⁵⁸Zn in the f7/2–p3/2–f5/2–p1/2 shell model with a contact force, spin 6

⁵⁸Zn is modelled as ten protons outside an inert ⁴⁸Ca core, in the finite basis of the orbits 0f7/2, 1p3/2, 0f5/2 and 1p1/2 at ε = 0, 3.5, 4.7 and 6 MeV. They interact only through the contact force −C b³ δ(r₁ − r₂), for oscillator orbitals of length b, with C = 50 MeV. Bound E, the lowest of the 2,051 levels with spin I = 6.

Bounds are rounded outwards (lower ones down, upper ones up). Gaps come from the printed numbers.

Some diagonal elements of the interaction V, in MeV:
f7/2–f7/2, J = 0, 2, 4, 6: −2.43, −0.58, −0.28, −0.14
f7/2–p3/2, J = 2…5: −0.70, 0, −0.22, 0
f7/2–f5/2, J = 1…6: 0, −0.14, 0, −0.32, 0, −0.85
p3/2–p3/2, J = 0, 2: −1.80, −0.36
p3/2–f5/2, J = 1…4: 0, −0.12, 0, −0.39
f5/2–f5/2, J = 0, 2, 4: −1.82, −0.42, −0.17
Between J = 0 pairs in f7/2, p3/2, f5/2, p1/2, V ≈ [−2.43, −0.97, −2.11, −0.68; −0.97, −1.80, −0.84, −1.27; −2.11, −0.84, −1.82, −0.59; −0.68, −1.27, −0.59, −0.90].

Average over all determinants of (f7/2)⁸ (p3/2)². Pair counts times means of the unrounded V are 28·(−0.3474) for f7/2–f7/2, 16·(−0.1711) for f7/2–p3/2 and 1·(−0.6002) for p3/2–p3/2. With Σε = 7, this centroid, taken without regard to spin, is −6.07.

H is the sum over 45 pairs of V + (ε₁ + ε₂)/9, whose lowest eigenvalues are at least −4.695 (J = 0), −1.536 (J = 2), −0.957 (J = 0) and −0.837 (J = 4). So E ≥ 45·(−4.695) ≥ −211.28. By Yang's bound one pair state holds at most 10·12/(2·20) = 3 pairs, so filling the multiplets gives E ≥ 3·(−4.695) + 15·(−1.536) + 3·(−0.957) + 24·(−0.837) ≥ −60.09.

Minimizing ⟨H⟩ over two-body density matrices that obey necessary conditions gives a lower bound. Coupled to good angular momentum, the matrix has 94 entries, with ⟨I²⟩ = 42 (which fixes the spin only on average). D, Q and G require ⟨O†O⟩ ≥ 0 for O = aa, a†a† and a†a, and T1 and T2 require ⟨O†O + OO†⟩ ≥ 0 for a†a†a† and a†a†a, in blocks labelled by the rank of O. Where a row's optimum clearly violates a block not yet imposed, one is named.
conditions | blocks, largest size | E ≥ | gap | violated eigenvalue | time
D | 7, 8 | −119.62 | 2210% | G(1): −4.1 | 30 ms
DQ | 14, 8 | −119.36 | 2205% | G(1): −4.0 | 60 ms
DG | 15, 13 | −8.58 | 87% | Q(0): −0.27 | 90 ms
DQG | 22, 13 | −7.77 | 71% | T2(1/2): −0.13 | 0.1 s
+T1 | 31, 28 | −7.58 | 68% | T2(1/2): −0.085 | 0.3 s
+T2 | 41, 89 | −6.66 | 50% | – | 2 s
From above, diagonalization (6,591 states, 0.8 s) gives −4.04. So −6.66 ≤ E ≤ −4.04 MeV, with the lower bound from the +T2 row, whose own certificate isn't printed. Gaps to that upper bound are shares of 5.23 MeV, the depth of V's lowest eigenvalue.

In the trial state, the DQG certificate's squares make up its gap of 3.73 MeV (G 83%, Q 12%, D 5%). Of its 8 G blocks, these matter most. Listed, from unrounded values, are the lowest eigenvalue at the DQ optimum, the MeV lost if the block is dropped, its squares' value in the trial state, and the main transitions in its leading square.
block | eigenvalue | loss | value | transitions
(1) | −4.00 | 13 | 0.72 | 57% f5/2→f7/2, 16% f7/2→f7/2, 10% f5/2→f5/2
(3) | −4.00 | 2.6 | 1.86 | 72% f7/2→f7/2, 15% p3/2→f7/2, 6% f5/2→f5/2
(2) | −4.00 | 0.88 | 0.41 | 60% f5/2→f7/2, 19% p3/2→f7/2, 5% p1/2→p3/2
(4) | −2.27 | 0.076 | 0.09 | 86% f5/2→f7/2, 4% f7/2→f5/2

The orbits' occupations (uncertified), and the number of pairs in the fullest J = 0 state:
optimum | f7/2 | p3/2 | f5/2 | p1/2 | pairs
DQ | 4.00 | 2.00 | 3.00 | 1.00 | 25.43
DQG | 7.17 | 1.36 | 1.34 | 0.12 | 1.50
+T1 | 7.08 | 1.40 | 1.40 | 0.13 | 1.60
+T2 | 7.07 | 1.47 | 1.35 | 0.10 | 1.38
diagonalization | 6.80 | 1.47 | 1.62 | 0.10 | 1.14

The lowest level of each of these spins, with the same H, has these two lower bounds and upper bound:
I | DQG | +T2 | E ≤
0 | −10.07 | −9.77 | −9.74
2 | −9.78 | −9.45 | −7.10
4 | −9.04 | −8.39 | −6.64
6 | −7.77 | −6.66 | −4.04
8 | −5.94 | −4.26 | −1.88
10 | −3.53 | −1.16 | 1.40
Above the I = 0 level, I = 2 lies at 0.29 to 2.67, I = 4 lies at 1.35 to 3.13 and I = 6 lies at 3.08 to 5.73 MeV, and I = 8 and 10 lie above it too. A mixture of the I = 0 and 10 trial states has the same ⟨I²⟩ as I = 6 and an energy of at most −5.48, so no further positivity condition could lift that spin's bound above that energy.